Ground-space overlaps and the gap of a qubit chain with a matrix-product ground state

On an infinite chain with the states |0⟩, |1⟩, Ω has amplitudes ⋯A(s₁)A(s₂)⋯, where
A(0) = [[2,−2], [1,2]]
A(1) = [[1,0], [−2,0]]
In H = Σhᵢ, each h projects 3 adjacent sites on the kernel of their density matrix in Ω. Bound the bulk gap Δ.

All bounds are rounded outwards (lower ones down, upper ones up). Percentages come from the printed bounds.

The entries of A(s₁)A(s₂)A(s₃) give the 3-site states that occur in Ω:
(1,1): −4|000⟩ + 18|001⟩ + 12|010⟩ + 6|011⟩ + 2|100⟩ + 6|101⟩ + 2|110⟩ + |111⟩
(1,2): −20|000⟩ − 12|010⟩ − 8|100⟩ − 2|110⟩
(2,1): 10|000⟩ − 6|010⟩ − 3|011⟩ − 4|100⟩ − 12|101⟩ − 4|110⟩ − 2|111⟩
(2,2): −4|000⟩ + 6|010⟩ + 16|100⟩ + 4|110⟩
They span 4 of 8 dimensions. Products of length 2 span all 2×2 matrices and 3 sites have exactly 4 zero-energy states. So on any longer stretch those differ only by their end indices, and Ω is the infinite chain's only one.

Lower bounds. Let εₘ be the least nonzero level of m consecutive terms with open ends. Terms more than 2 apart commute, so their products are ≥ 0, and ‖h‖ ≤ 1. Squaring the block and adding its translates, as Knabe did, then gives Δ ≥ (mεₘ − 2²)/(m − 2), which no length below makes positive. A semidefinite program also finds a γ for which H² − γH splits into positive m-term pieces and positive distant products, so Δ ≥ γ.
m | largest matrix | εₘ ≥ | unknowns in the program | γ | seconds
3 | 32 | 0.2479 | 78 | 0.0550 | 0.03
4 | 64 | 0.2093 | 406 | 0.119 | 0.1
5 | 128 | 0.1864 | 1830 | 0.1324 | 3
6 | 256 | 0.1820 | 7750 | 0.13478 | 70
7 | 512 | 0.1780 | – | not run | 0.2
8 | 1024 | 0.1713 | – | not run | 1

The transfer map E(X) = ΣA(s)XA(s)ᵀ is [[5,−4,−4,4], [0,4,−2,−4], [0,−2,4,−4], [5,2,2,4]] on X₁₁,X₁₂,X₂₁,X₂₂. From (x − 6)(x − 10)(x² − x + 24) = 0 its top eigenvalue is λ = 10, with left eigenvector L = [[4,−1], [−1,4]] and right R = [[16,−5], [−5,10]]. The next in modulus is 6, so the correlation length is 1.96.

Inner products of n-site ground states are entries of Eⁿ:
E²: [[45,−20,−20,68], [−20,12,−24,−24], [−20,−24,12,−24], [45,−8,−8,20]]
E³: [[565,−84,−84,612], [−220,128,−88,−128], [−220,−88,128,−128], [325,−156,−156,324]]
E⁴: [[5885,−1204,−1204,5380], [−1740,1312,16,−1552], [−1740,16,1312,−1552], [3245,−964,−964,3844]]
E⁵: [[56325,−15188,−15188,54692], [−16460,9072,1296,−18480], [−16460,1296,9072,−18480], [35445,−7220,−7220,36068]]
They fix δ = ‖G_XY G_YZ − G_XYZ‖, where G projects on the zero-energy states of adjacent stretches X, Y, Z. Following Fannes, Nachtergaele and Werner, cover the chain by blocks XY of m terms, s = |X| = |Z| sites apart. Each is at least εₘ(1 − G), and those projectors add up to an operator with gap at least 1 − 2δ. Averaging over the s placements gives Δ ≥ (s/m)εₘ(1 − 2δ):
3+2+3 sites: δ ≤ 0.634, no bound
3+3+3 sites: δ ≤ 0.297, Δ ≥ (3/4)·0.2093·0.406 ≥ 0.0637
4+3+4 sites: δ ≤ 0.302, Δ ≥ (4/5)·0.1864·0.396 ≥ 0.0590
4+4+4 sites: δ ≤ 0.147, Δ ≥ (4/6)·0.1820·0.706 ≥ 0.0856
5+4+5 sites: δ ≤ 0.148, Δ ≥ (5/7)·0.1780·0.704 ≥ 0.0895
5+5+5 sites: δ ≤ 0.0984, Δ ≥ (5/8)·0.1713·0.8032 ≥ 0.0859
Nachtergaele's martingale method instead sorts an excitation by the leftmost site Z at which it leaves the ground space. If YZ has n sites and m terms, X is infinite and δ√n < 1, then Δ ≥ εₘ(1 − δ√n)²/m:
∞+4+1 sites: δ ≤ 0.145, δ√5 ≤ 0.325, Δ ≥ 0.2479·0.675²/3 ≥ 0.0376
∞+5+1 sites: δ ≤ 0.0819, δ√6 ≤ 0.201, Δ ≥ 0.2093·0.799²/4 ≥ 0.0334
∞+6+1 sites: δ ≤ 0.0592, δ√7 ≤ 0.157, Δ ≥ 0.1864·0.843²/5 ≥ 0.0264
∞+7+1 sites: δ ≤ 0.0344, δ√8 ≤ 0.098, Δ ≥ 0.1820·0.902²/6 ≥ 0.0246
∞+8+1 sites: δ ≤ 0.0185, δ√9 ≤ 0.056, Δ ≥ 0.1780·0.944²/7 ≥ 0.0226
∞+9+1 sites: δ ≤ 0.00967, δ√10 ≤ 0.031, Δ ≥ 0.1713·0.969²/8 ≥ 0.0201

One site has density matrix [[126,33], [33,64]]/190. A single mode Σₓe^(ikx)(Oₓ − ⟨O⟩)Ω is orthogonal to Ω, so Δ is at most its energy f/S, where f and S are the Fourier sums over all x of ⟨O₀†HOₓ⟩ and of the connected Cₓ = ⟨O₀†Oₓ⟩. Cₓ and S come from unrounded values. Leaving out each O that repeats a bound:
O | ⟨O⟩ | C₀, C₁, C₂ | f | k | S | Δ ≤
|0⟩⟨0| | 63/95 | 0.223, −144/1805, 0.0112 | 0.3170 − 0.3371 cos k + 0.1194 cos 2k | 0 | 0.1170 | 0.849
|0⟩⟨1| | 33/190 | 0.307, 729/3610, 0.0613 | 0.09453 + 0.09469 cos k + 0.01326 cos 2k | 0 | 1.013 | 0.200
|1⟩⟨0| | 33/190 | 0.633, 729/3610, 0.0613 | 1.106 + 0.4943 cos k − 0.02193 cos 2k | 0 | 1.340 | 1.18
Optimizing a plane wave of one tensor that replaces the A's on 1, 2, 3, 4, 5, 6 sites (4, 8, 16, 32, 64, 128 parameters, 0.1 s) gives Δ ≤ 0.1385, 0.1372, 0.13577, 0.13560, 0.13557, 0.13556 at k = 0.

So 0.13478 ≤ Δ ≤ 0.13556, a width of 0.58% of the upper bound. Overlapping blocks reach 66% of the upper bound, and the martingale method 28%.